Is there a gap in a qubit chain with the move 011 ↔ 110?

Each site of an infinite chain has the states |0⟩, |1⟩, and H = Σhᵢ, where hᵢ acts on 3 consecutive sites as P₁ + P₂, with orthogonal projectors on
P₁: 2|011⟩ − 3|110⟩
P₂: |001⟩
Bound Δ, the infimum of the positive spectrum over all finite defects and domain walls between zero-energy states.

All bounds are rounded outwards (lower ones down, upper ones up). The percentage width comes from the printed bounds, as does the percentage after “at least”, which is rounded down.

The moves conserve the count N(1). Up to period 3, the repeating patterns on which no term acts are 0, 1 and 01.

Upper bounds. H maps a finite defect in such patterns only to other shapes and positions of it, and any positive level among these is at least Δ (z is the Bloch phase per step, tried at ±1). A search of hundreds of defects for low levels gave these examples:
- …000 11 000… only hops, in steps of 1. On it 13H = 26 − 6z − 6z⁻¹. At z = 1 this is 14/13.
- …000 1 000… cannot move. On it H = 1.
- …111 0 111… only hops, in steps of 2. On it 13H = 13 − 6z − 6z⁻¹. At z = 1 this is 1/13.

On 4 sites, h₁+h₂ splits the strings on which it acts into connected classes:
0001 (and 2 more with this spectrum): 1
0011 0110 1100: [[17,−6,0], [−6,13,−6], [0,−6,9]]/13, characteristic polynomial (x − 1)(169x² − 338x + 81), eigenvalues (13 − 2√22)/13, 1, (13 + 2√22)/13
0111 1101 (and 1 more with this spectrum): [[4,−6], [−6,9]]/13, eigenvalues 0, 1

On 5 sites, h₁+h₂+h₃ has these classes:
00001 (and 6 more with this spectrum): 1
00011 00110 01100 11000: [[17,−6,0,0], [−6,26,−6,0], [0,−6,13,−6], [0,0,−6,9]]/13, characteristic polynomial (x − 1)(169x³ − 676x² + 721x − 162), eigenvalues 0.306, 1, 1.32, 2.37
00111 01101 11001: [[17,−6,0], [−6,13,−6], [0,−6,22]]/13, eigenvalues 7/13, 19/13, 2
01011 01110 11010 (and 1 more with this spectrum): [[4,−6,0], [−6,13,−6], [0,−6,9]]/13, eigenvalues 0, 7/13, 19/13
10011 10110 11100: [[17,−6,0], [−6,13,−6], [0,−6,9]]/13, characteristic polynomial (x − 1)(169x² − 338x + 81), eigenvalues (13 − 2√22)/13, 1, (13 + 2√22)/13
10111 11101: [[4,−6], [−6,9]]/13, eigenvalues 0, 1

A short certificate, checked exactly, is M = 0.36{h₁,h₂} + 0.49{h₂,h₃} + 0.15{h₃,h₄} + 0.44{h₁,h₃} + 0.56{h₂,h₄} + {h₁,h₄} + ΣᵢΣ_P aᵢ(P) Pᵢ ≥ 0, where h = ΣP:
projector | a₁, a₂, a₃, a₄ | 1 − Σa
P₁ | 0.17, 0.31, 0.27, 0.22 | 0.03
P₂ | 0.3, 0.35, 0.3, 0.02 | 0.03
The anticommutators have total weight 1 at each distance up to 3, as in H², and farther terms commute and have products ≥ 0. So the translates of M add up to at most H² − 0.03H, and Δ ≥ 0.03.

Lower bounds. Let εₘ be the least nonzero level of m consecutive terms with open ends. Terms more than 2 apart commute, so their products are ≥ 0, and ‖h‖ ≤ 1. Squaring the block and adding its translates, as Knabe did, then gives Δ ≥ (mεₘ − 2²)/(m − 2), which no length below makes positive. More flexibly, a semidefinite program makes Σᵢⱼhᵢhⱼ/(m − |i − j|) − γΣhᵢ/m + Y⊗1 − 1⊗Y ≥ 0 on the block, where Y acts on the excited states of m − 1 terms, within each class of strings that they connect. Over all translates Y cancels and only distant products are missing, so H² ≥ γH and Δ ≥ γ.
m | largest matrix | εₘ ≥ | in the class of | unknowns in Y | γ | seconds
3 | 4 | 0.2783 | 10011 | 11 | 0.0497 | 0.05
4 | 6 | 0.2065 | 010011 | 36 | 0.0769230 | 0.09
5 | 10 | 0.2065 | 1010011 | – | not run | 0.03
6 | 15 | 0.1683 | 01010011 | – | not run | 0.05
7 | 21 | 0.1683 | 101010011 | – | not run | 0.08
8 | 35 | 0.1454 | 0101010011 | – | not run | 0.1
9 | 56 | 0.1454 | 10101010011 | – | not run | 0.2

What mattered at m = 4. Each version of that inequality is limited by a worst block state (uncertified), whose products at distance 0, 1, … add up to about the best γ, in units of its energy. With Y = 0 it has 23, ≈0, 50, 27% of its energy on successive terms, whereas Y forces equal shares.
version | % of its energy in the leading parts of h | products by distance | γ
Y = 0 | P₁: 90, P₂: 10 | 1.000, −0.643, −0.565, ≈0 | none
no products beyond distance 2 | P₁: 100 | 1.0000, ≈0, −0.9231 | 0.0769230
full | P₁: 100 | 1.0000, ≈0, −0.9231, ≈0 | 0.0769230

So 0.0769230 ≤ Δ ≤ 1/13, a width of under 0.001% of the upper bound. The level ε₉ exceeds Δ by at least 89%.